An off-centre donor in a parabolic well and a parallel magnetic field

The confinement has ω_x = 1, and B = 1 lies along z. In effective atomic units and without spin, H = ½(p + A)² + ½(x − 1)² − 1/r, with A = (0, x, 0). Enclose E, the lowest level with even parity under z → −z, in the 3D continuum.

Bounds, including intermediate ones, are rounded outwards (lower ones down, upper ones up). Gaps and percentages come from the printed numbers.

Expanded, H = H₀ − 1/r with H₀ = ½p² + x² − x + x p_y + 0.5. Its normal modes have Ω⁴ − 2Ω² = 0, or Ω = 0 and 1.4142, and motion along z is free. So its spectrum in the sector starts at E₀ ≈ 0.7071.

By the diamagnetic inequality, 0.41(p + A)² − 1/r ≥ −0.5/0.82. The rest of H is at least 0.2304, so E ≥ −0.3794. Giving 0.16p² to the attraction puts its level n = 1 at −0.5/0.32. Then H₀ − 0.16p² has Ω⁴ − 1.36Ω² = 0, or Ω = 0 and 1.1662; and a classical minimum of −4/9, so it's at least 0.1386. Together, E ≥ −1.4239. From above, the trial function e^(−λr) with nℓ, m = 1s, 0 has ⟨H⟩ = 0.5λ² − λ + 0.5 + 1/λ², and λ = 1.5 gives E ≤ 0.5695.

To prove E ≥ ε, show that H − ε has no negative eigenvalue. For a share t of the kinetic energy, write H − ε = [t(p² + λ²)/2 − 1/r] + W. The bracket is diagonal in the Sturmians, which are Coulomb functions with the common exponent λ and ⟨1/r⟩ = 1. Its entries are tλn − 1, with n = radial nodes + ℓ + 1, so only the first few are negative. If W ≥ 0, then W ≥ WP(PWP)⁻¹PW for any projector P (Aronszajn), and with P on a few Sturmians that leaves a finite matrix. For one function φ, with w = ⟨s, Wφ⟩ on each Sturmian s, the determinant changes sign, so that one negative eigenvalue is lifted, if ⟨φ, Wφ⟩ + Σw²/(tλn − 1) < 0. Sturmians left out of a table have w = 0.

Take t = 0.27, λ = 2.2 and ε = −0.35. Then H₀ − 0.135p² has Ω⁴ − 1.46Ω² = 0, or Ω = 0 and 1.2083; and a classical minimum of −27/92, so it's at least 0.31067. That is at least ε + tλ²/2 = 0.3034, so W ≥ 0. For the single Sturmian φ with nℓ, m = 1s, 0,
  Wφ = [1.606/r − 1.57 + x² − x + x p_y]φ.
The table has each operator's element between s and φ at λ = 1. By scaling, w is their sum with the weights −1.57/2.2 ≈ −0.71364, 1/2.2³ ≈ 0.093914, −1/2.2² ≈ −0.20661 and 1/2.2 ≈ 0.45455, plus 1.606 for s = φ.
s (nℓ, m) | overlap | x² | x | x p_y | w | tλn − 1 | w²/(tλn − 1)
1s, 0 | 1 | 1 | 0 | 0 | 0.9863 | −0.406 | −2.396
2s, 0 | −√2/2 | −3√2/2 | 0 | 0 | 0.3054 | 0.188 | 0.4961
2p, 1 | 0 | 0 | −1 | 0 | 0.2066 | 0.188 | 0.2270
2p, −1 | 0 | 0 | 1 | 0 | −0.2066 | 0.188 | 0.2270
3s, 0 | 0 | √3 | 0 | 0 | 0.1627 | 0.782 | 0.03385
3p, 1 | 0 | 0 | 1/2 | 0 | −0.1033 | 0.782 | 0.01365
3p, −1 | 0 | 0 | −1/2 | 0 | 0.1033 | 0.782 | 0.01365
3d, 2 | 0 | 3/2 | 0 | 1/2 | 0.3681 | 0.782 | 0.1733
3d, 0 | 0 | −√6/2 | 0 | 0 | −0.1150 | 0.782 | 0.01691
3d, −2 | 0 | 3/2 | 0 | −1/2 | −0.08640 | 0.782 | 0.0095
4s, 0 | 0 | −1/2 | 0 | 0 | −0.04696 | 1.376 | 0.0016
4d, 2 | 0 | −√6/4 | 0 | 0 | −0.05751 | 1.376 | 0.0024
4d, 0 | 0 | 1/2 | 0 | 0 | 0.04696 | 1.376 | 0.0016
4d, −2 | 0 | −√6/4 | 0 | 0 | −0.05751 | 1.376 | 0.0024
The last column and ⟨φ, Wφ⟩ = 0.9863 add up to −0.19 < 0. That lifts the bracket's only negative entry, so E ≥ −0.35.

Now P takes all Sturmians with n ≤ N. The upper bound is Rayleigh–Ritz's in the same shells, with its own λ, and both are checked in interval arithmetic.
N | functions | λ | t | lower | upper | gap/binding | seconds, given λ
1 | 1 | 2.2 | 0.27 | −0.35 | 0.57 | 1.5 | 0.02
2 | 4 | 2.5 | 0.2 | −0.16 | 0.34 | 0.81 | 0.02
3 | 10 | 2.5 | 0.174 | −0.04 | 0.20 | 0.39 | 0.02
5 | 35 | 2.5 | 0.157 | 0.042 | 0.116 | 0.12 | 0.03
7 | 84 | 2.5 | 0.15 | 0.072 | 0.0959 | 0.039 | 0.04
10 | 220 | 3 | 0.11 | 0.0851 | 0.0902 | 0.0083 | 0.2
14 | 560 | 3 | 0.11 | 0.08881 | 0.08926 | 7.3e-4 | 2
With E₀ ≈ 0.707107, the binding energy obeys 0.61784 ≤ E₀ − E ≤ 0.61830, and relative gaps use its lower end. The earlier lower bounds fall short of the best upper one by 76% (diamagnetic inequality), 245% (shared kinetic energy) and 71% (one-function projection). For a host like CdTe (mass 0.1, permittivity 10) the energy unit is 27.2 meV, so this level lies about 16.8 meV below E₀ at 23.5 T.

Perturbation theory from −1/2 adds 1.5 at first order, and −43/12 (ℓ = 0), −2.25 (ℓ = 1) and −43/12 (ℓ = 2) at second order. Its total, −8.42, is below the best lower bound by 1380% of the binding energy.

Keeping only the lowest angular momenta, at N = 10 and the same λ, with t searched afresh:
max ℓ | its weight in ψ at N = 14 (uncertified) | lower | upper
0 | 0.6363 | −0.32 | 0.51
1 | 0.2207 | −0.14 | 0.30
2 | 0.1040 | −0.02 | 0.154
3 | 0.0254 | 0.025 | 0.121
4 | 0.0094 | 0.061 | 0.101

The best Ritz function's moments (uncertified), with the first trial's in brackets, are ⟨1/r⟩ ≈ 1.02 (1.50), ⟨x²⟩ ≈ 0.772 (0.444), ⟨y²⟩ ≈ 0.734 (0.444), ⟨z²⟩ ≈ 0.942 (0.444), ⟨x⟩ ≈ 0.613 (0) and ⟨L_z⟩ ≈ −0.275 (0).

Varying the offset, which leaves E₀ the same:
offset | binding at least | at most
0.1 | 0.84099 | 0.84118
0.6 | 0.75522 | 0.75561
1 | 0.61784 | 0.61830
1.3 | 0.5009 | 0.5063